Ground-state positivity for a multi-spin Ising model in a transverse field on an open chain of five sites

Each site has a spin ½ with Pauli matrices X, Y, Z, and a string is a product of these. Without a trial state, bound ⟨O⟩ from below in every ground state, for
  (a) H = −3Z₃Z₄Z₅ − 3Z₁Z₂Z₃ − 2Z₂Z₃Z₄ − 4X₁ − 4X₂ − X₃ − 4X₄ − 4X₅
    O = X₄
  (b) H = −2Z₃Z₄Z₅ + 2Z₁Z₂Z₃ − 2Z₂Z₃Z₄ − X₁ − X₂ − X₃ − 5X₄ − X₅
    O = X₁
  (c) H = 3Z₃Z₄Z₅ + 3Z₁Z₂Z₃ + 2Z₂Z₃Z₄ − X₁ − X₂ − 3X₃ − X₄ − X₅
    O = −Z₁Z₂Z₃

Lower bounds are rounded down. Percentages come from the rounded numbers as printed.

(a) No operator A can lower a ground state's energy E₀, so ⟨A†[H, A]⟩ = ⟨A†(H − E₀)A⟩ ≥ 0. Write Re for the Hermitian part. Squares have nonnegative means in any state. Take
  A₁ = 9Z₄ − 5iY₄
    [H, A₁] = 30Z₃X₄Z₅ + 20Z₂Z₃X₄ + 72iY₄ − 40Z₄
    Re(A₁†[H, A₁]) = −720 + 150Z₃Z₄Z₅ + 100Z₂Z₃Z₄ + 848X₄
  A₂ = 3 − 3Z₃Z₄Z₅ − Z₂Z₃Z₄ + 3iZ₃Y₄Z₅ − iZ₂Z₃Y₄
    A₂†A₂ = 29 − 18Z₃Z₄Z₅ − 6Z₂Z₃Z₄ − 16X₄
Let W = Re(A₁†[H, A₁]) + 8A₂†A₂, and compare it with O term by term:
operator | coefficient in W | in 720·O
X₄ | 848 + 8·(−16) = 720 | 720
Z₃Z₄Z₅ | 150 + 8·(−18) = 6 | 0
Z₂Z₃Z₄ | 100 + 8·(−6) = 52 | 0
1 | −720 + 8·29 = −488 | 0
So 720·O = W + 488 − 6Z₃Z₄Z₅ − 52Z₂Z₃Z₄. As ⟨W⟩ ≥ 0 and no string's mean exceeds 1 in size, ⟨O⟩ ≥ (488 − 6 − 52)/720 = 43/72 ≥ 0.5972.

Numerically (uncertified) the mean is 0.918, of which the bound proves 65%.

(b) Take
  A₁ = 7Z₁ − 3iY₁
    [H, A₁] = −12X₁Z₂Z₃ + 14iY₁ − 6Z₁
    Re(A₁†[H, A₁]) = −84 − 36Z₁Z₂Z₃ + 116X₁
  A₂ = 10Y₁ + 5iZ₁ + 9iX₁Z₂Z₃
    A₂†A₂ = 206 − 100X₁ + 180Z₁Z₂Z₃
Let W = 5Re(A₁†[H, A₁]) + A₂†A₂:
operator | in W | in 480·O
X₁ | 5·116 − 100 = 480 | 480
Z₁Z₂Z₃ | 5·(−36) + 180 = 0 | 0
1 | 5·(−84) + 206 = −214 | 0
So 480·O = W + 214. As ⟨W⟩ ≥ 0, ⟨O⟩ ≥ 107/240 ≥ 0.4458.

Numerically the mean is 0.802, of which the bound proves 56%.

(c) A commutator with H has mean 0 in any eigenstate. Take
  A₁ = 4Y₁ + 2iX₁Z₂Z₃ + 3iZ₁
    [H, A₁] = −24iX₁Z₂Z₃ − 18Y₁ − 8iZ₁ − 4X₁Y₂Z₃ − 12X₁Z₂Y₃
    Re(A₁†[H, A₁]) = −144 − 132Z₁Z₂Z₃ + 86X₁ + 8X₂ + 24X₃ − 12Y₁Y₂Z₃ − 36Y₁Z₂Y₃
  A₂ = 4Y₁ + 2iX₁Z₂Z₃ + 2iZ₁ − Y₁X₃
    A₂†A₂ = 25 + 16Z₁Z₂Z₃ − 16X₁ − 8X₃ + 4X₁X₃
  i[H, Y₁Z₂Z₃]/2 = 3X₁ + Z₁Z₂Z₃ − Y₁Y₂Z₃ − 3Y₁Z₂Y₃, whose mean is 0
Let W = Re(A₁†[H, A₁]) + 3A₂†A₂ − 12(i[H, Y₁Z₂Z₃]/2):
operator | in W | in 96·O
Z₁Z₂Z₃ | −132 + 3·16 − 12 = −96 | −96
X₁ | 86 + 3·(−16) − 12·3 = 2 | 0
X₂ | 8 | 0
X₃ | 24 + 3·(−8) = 0 | 0
Y₁Y₂Z₃ | −12 − 12·(−1) = 0 | 0
Y₁Z₂Y₃ | −36 − 12·(−3) = 0 | 0
X₁X₃ | 3·4 = 12 | 0
1 | −144 + 3·25 = −69 | 0
So 96·O = W + 69 − 2X₁ − 8X₂ − 12X₁X₃. Thus ⟨O⟩ ≥ (69 − 2 − 8 − 12)/96 = 47/96 ≥ 0.4895.

Numerically the mean is 0.717, of which the bound proves 68%.